The low levels of NeH₄¹³⁺ as a centred square

Nucleus 1 (charge 10) is at (0,0,0); nuclei 2–5 (charge 1) are at height z = 0, 2 from the z axis, at azimuths 0°, 90°, 180° and 270°. They are held fixed. An electron in ℝ³, at distances r₁, …, r₅ from them, has H = −½Δ − 10/r₁ − 1/r₂ − 1/r₃ − 1/r₄ − 1/r₅ in atomic units. Which levels lie below −6.125, and in what order?

Bounds are rounded outwards (lower ones down, upper ones up). Gaps come from the printed bounds.

The point group D₄h makes the sites within {2–5} equivalent. Its 10 symmetry sectors are named here by a function that belongs to each, about the centroid, (s) being the invariant one and φ the azimuth; (x,y) and (xz) are 2-fold. The second level of (s) is called 2(s). One s orbital on each of the 5 sites spans 2×(s), (x,y) and (x²−y²), and the 15 p orbitals span (s), 3×(x,y), 2×(z), (xy), (xz), (x²−y²), (z(x²−y²)) and (sin 4φ).

Charge 10 alone has shells at −50, −25/2 and −50/9, and the others add −2.00 at its site. First-order perturbation theory within each shell is uncertified, and its states, described in brackets, needn't resemble the true ones. Matched to each sector's levels by rank, it puts 1(s) (1s) near −52.00, 1(x,y) (2p) near −14.51, 2(s) (2s) near −14.50, 1(z) (2p) near −14.47, 1(x²−y²) (3d) near −7.700, 3(s) (mostly 3s) near −7.667, 2(x,y) (3p) near −7.628, 1(xy) (3d) near −7.586, 1(xz) (3d) near −7.488, 2(z) (3p) near −7.376 and 4(s) (mostly 3d) near −7.365.

By Birman–Schwinger, the levels below −(3.5)²/2 are as many as the eigenvalues above 3.5 of Σ ZᵢPᵢₙ/n, where Zᵢ is site i's charge and Pᵢₙ projects on its shell n of Sturmians (hydrogen orbitals with exponent 3.5) in the inner product of −½Δ + 6.125. Past shell N, replacing 1/n by 0 can only lower that count, and by 1/(N+1) only raise it. The larger count is finite once 14/(N+1) < 3.5, from N = 4 on. Interval arithmetic gives these numbers of levels in each sector, and of states in all:
N | (s) | (x,y) | (z) | (xy) | (xz) | (x²−y²) | others | states | time
2 | ≥2 | ≥1 | ≥1 | ≥0 | ≥0 | ≥0 | ≥0 | ≥5 | 30 ms
3 | ≥3 | ≥2 | ≥1 | ≥0 | ≥0 | ≥0 | ≥0 | ≥8 | 30 ms
4 | 3–5 | 2–3 | 2 | 1 | 0–1 | 1–2 | 0 | 11–18 | 0.1 s
6 | 4 | 2 | 2 | 1 | 1 | 1 | 0 | 14 | 0.1 s
So exactly 14 states, not counting spin, lie below −6.125.

Moving the exponent from 3.5 until a count changes encloses each level E.
level | N=4 (0.3 s) | N=8 (0.5 s) | N=16 (9.0 s) | functions | last gap/(−E)
1(s) | [−58.4, −49.9] | [−54.6, −50.0] | [−52.7, −51.1] | 584 | 3%
2(s) | [−16.9, −12.7] | [−15.3, −14.1] | [−14.77, −14.25] | 584 | 4%
3(s) | [−8.89, −6.52] | [−8.00, −7.48] | [−7.80, −7.64] | 584 | 2%
4(s) | [−8.56, −5.76] | [−7.56, −7.07] | [−7.43, −7.31] | 584 | 2%
1(x,y) | [−16.9, −12.6] | [−15.1, −13.5] | [−14.58, −14.37] | 1020 | 1%
2(x,y) | [−8.84, −6.52] | [−7.97, −7.25] | [−7.72, −7.57] | 1020 | 2%
1(z) | [−16.9, −12.5] | [−15.0, −13.5] | [−14.54, −14.32] | 492 | 2%
2(z) | [−8.62, −6.18] | [−7.74, −6.95] | [−7.45, −7.28] | 492 | 2%
1(xy) | [−8.64, −6.32] | [−7.70, −7.23] | [−7.595, −7.568] | 472 | 0.4%
1(xz) | [−8.6, −6.0] | [−7.61, −7.14] | [−7.499, −7.471] | 848 | 0.4%
1(x²−y²) | [−8.74, −6.25] | [−7.83, −7.40] | [−7.731, −7.707] | 544 | 0.3%
Of 47 pairs of levels in different sectors, these columns order 24, 24 and 39. N = 16 proves 1(s) < (2(s), 1(x,y), 1(z), not fully ordered) < (3(s), 1(x²−y²), 2(x,y), 1(xy), not fully ordered) < 1(xz) < (2(z), 4(s), overlapping).

The counts are also what Lehmann's method needs. If (H−λ)(H+6.125) is negative on the span of m independent trial functions of a sector, the top m of its counted levels lie above λ. With Ritz's upper bounds, even-tempered s, p, d and f Gaussians of that symmetry give
1(s) in [−52.0016, −51.9999], 2(s) in [−14.5023, −14.5003], 3(s) in [−7.709, −7.697] and 4(s) in [−7.3826, −7.3742] (118 functions, 11 s);
1(x,y) in [−14.51601, −14.51504] and 2(x,y) in [−7.6679, −7.6633] (130 functions, 27 s);
1(z) in [−14.4712, −14.4700] and 2(z) in [−7.400, −7.386] (51 functions, 6.6 s);
1(xy) in [−7.5938, −7.5880] (41 functions, 5.7 s);
1(x²−y²) in [−7.7283, −7.7249] (84 functions, 6.3 s).
Taking the better of each pair of bounds, 1(s) < 1(x,y) < 2(s) < 1(z) < 1(x²−y²) < 3(s) < 2(x,y) < 1(xy) < 1(xz) < 2(z) < 4(s).

The first excitation, to 1(x,y), costs between 37.4 and 37.5. Among the pairs of levels in different sectors that the first-order estimate orders, these bounds confirm 47 and reverse none.

With all lengths times 0.5, N = 16 gives 1(s) in [−54.23, −53.65], 1(x,y) in [−16.623, −16.588], 2(s) in [−16.62, −16.36], 1(z) in [−16.280, −16.242], 1(x²−y²) in [−9.9850, −9.9802], 3(s) in [−9.364, −9.286], 2(x,y) in [−9.198, −9.154], 1(xy) in [−9.2221, −9.2192], 1(xz) in [−8.9306, −8.9276], 2(z) in [−8.488, −8.443] and 4(s) in [−8.55, −8.42]. So on the way 2(x,y) crosses 1(xy).